A sum of squares for a p-wave superconductor on two triangles that share a side

The c are fermion operators, and n = c†c. The number of particles is free. Enclose the lowest eigenvalue E₀ of
  H = (c₂c₁ + c₃c₁ + c₃c₂ + c₄c₂ + c₄c₃ − 3c†₁c₂ − 3c†₁c₃ − c†₂c₃ − 3c†₂c₄ − 3c†₃c₄ + h.c.)

Bounds are rounded outwards (lower ones down, upper ones up). Unless stated otherwise, percentages come from the rounded numbers as printed.

The aim is to write the energy as a constant plus squares A†A, whose means cannot be negative. H is unchanged by complex conjugation. Average the ground state over the group that this generates, and write ≃ between operators that then have equal means. Then H ≃ 2c₂c₁ + 2c₃c₁ + 2c₃c₂ + 2c₄c₂ + 2c₄c₃ − 6c†₁c₂ − 6c†₁c₃ − 2c†₂c₃ − 6c†₂c₄ − 6c†₃c₄. Take
  A₁ = 4c₂ − 5c₃ + c†₂ + c†₃
    A₁†A₁ = 2 + 15n₂ + 24n₃ + (9c₃c₂ − 21c†₂c₃ + h.c.) ≃ 2 + 15n₂ + 24n₃ + 18c₃c₂ − 42c†₂c₃
  A₂ = 4c₂ + c₃ − 6c₄ + 8c†₁ + 9c†₂ + 11c†₃ + 10c†₄
    A₂†A₂ = 366 − 64n₁ − 65n₂ − 120n₃ − 64n₄ − (32c₂c₁ + 8c₃c₁ − 48c₄c₁ − 35c₃c₂ − 94c₄c₂ − 76c₄c₃ + 72c†₁c₂ + 88c†₁c₃ + 80c†₁c₄ + 95c†₂c₃ + 114c†₂c₄ + 116c†₃c₄ + h.c.) ≃ 366 − 64n₁ − 65n₂ − 120n₃ − 64n₄ − 64c₂c₁ − 16c₃c₁ + 96c₄c₁ + 70c₃c₂ + 188c₄c₂ + 152c₄c₃ − 144c†₁c₂ − 176c†₁c₃ − 160c†₁c₄ − 190c†₂c₃ − 228c†₂c₄ − 232c†₃c₄
  A₃ = 5c₁ − 4c₂ − 4c₃ + 4c₄ + 3c†₁ + 2c†₂ + c†₃
    A₃†A₃ = 14 + 16n₁ + 12n₂ + 15n₃ + 16n₄ + (22c₂c₁ + 17c₃c₁ − 12c₄c₁ + 4c₃c₂ − 8c₄c₂ − 4c₄c₃ − 26c†₁c₂ − 23c†₁c₃ + 20c†₁c₄ + 14c†₂c₃ − 16c†₂c₄ − 16c†₃c₄ + h.c.) ≃ 14 + 16n₁ + 12n₂ + 15n₃ + 16n₄ + 44c₂c₁ + 34c₃c₁ − 24c₄c₁ + 8c₃c₂ − 16c₄c₂ − 8c₄c₃ − 52c†₁c₂ − 46c†₁c₃ + 40c†₁c₄ + 28c†₂c₃ − 32c†₂c₄ − 32c†₃c₄
Let W = A₁†A₁ + A₂†A₂ + 4A₃†A₃, and compare it with the energy term by term:
operator | coefficient in W | in 60H
c†₁c₂ | −144 + 4·(−52) = −352 | −360
c†₁c₃ | −176 + 4·(−46) = −360 | −360
c†₂c₃ | −42 − 190 + 4·28 = −120 | −120
c†₂c₄ | −228 + 4·(−32) = −356 | −360
c†₃c₄ | −232 + 4·(−32) = −360 | −360
c₂c₁ | −64 + 4·44 = 112 | 120
c₃c₁ | −16 + 4·34 = 120 | 120
c₃c₂ | 18 + 70 + 4·8 = 120 | 120
c₄c₂ | 188 + 4·(−16) = 124 | 120
c₄c₃ | 152 + 4·(−8) = 120 | 120
n₂ | 15 − 65 + 4·12 = −2 | 0
n₃ | 24 − 120 + 4·15 = −36 | 0
n₄ | −64 + 4·16 = 0 | 0
c₄c₁ | 96 + 4·(−24) = 0 | 0
n₁ | −64 + 4·16 = 0 | 0
c†₁c₄ | −160 + 4·40 = 0 | 0
1 | 2 + 366 + 4·14 = 424 | 0
So 60H ≃ W − 424 + 2n₂ + 36n₃ + 8c₂c₁ − 4c₄c₂ − 8c†₁c₂ − 4c†₂c₄. As ⟨W⟩ ≥ 0 and products of n's have means in [0, 1] and the other terms in [−½, ½], E₀ ≥ (−424 − 4 − 2 − 4 − 2)/60 = −109/15 ≥ −7.2667.

For an upper bound, take the state (unnormalized; a ket lists its sites' occupations, and its own creation operators stand in the order of those sites):
  6|1000⟩ + 6|0100⟩ + 6|0010⟩ + 6|0001⟩ − |1110⟩ − 2|1101⟩ − 2|1011⟩ − |0111⟩ on sites 1, 2, 3 and 4, with ⟨c†₁c₂⟩ = ⟨c†₃c₄⟩ = 19/77, ⟨c†₁c₃⟩ = ⟨c†₂c₄⟩ = 17/77, ⟨c†₂c₃⟩ = 20/77, ⟨c₂c₁⟩ = ⟨c₄c₃⟩ = −9/77, ⟨c₃c₁⟩ = ⟨c₄c₂⟩ = −3/77, ⟨c₃c₂⟩ = −6/77
This gives −12·(19/77) − 12·(17/77) − 2·(20/77) = −472/77 from the hopping and 4·(−9/77) + 4·(−3/77) + 2·(−6/77) = −60/77 from the pairing. So ⟨H⟩ = −76/11 ≤ −6.9090.

Hence −7.2667 ≤ E₀ ≤ −6.9090, a gap of 5.2% of the energy that the trial state gains by hopping and pairing (6.909). Numerically (uncertified) E₀ ≈ −6.9113, so the lower bound has over 99% of the slack. Of the unrounded lower bound's slack in the ground state, in shares rounded to add up, the squares in turn hold 2%, 5%, 5%, and the leftover terms 88%.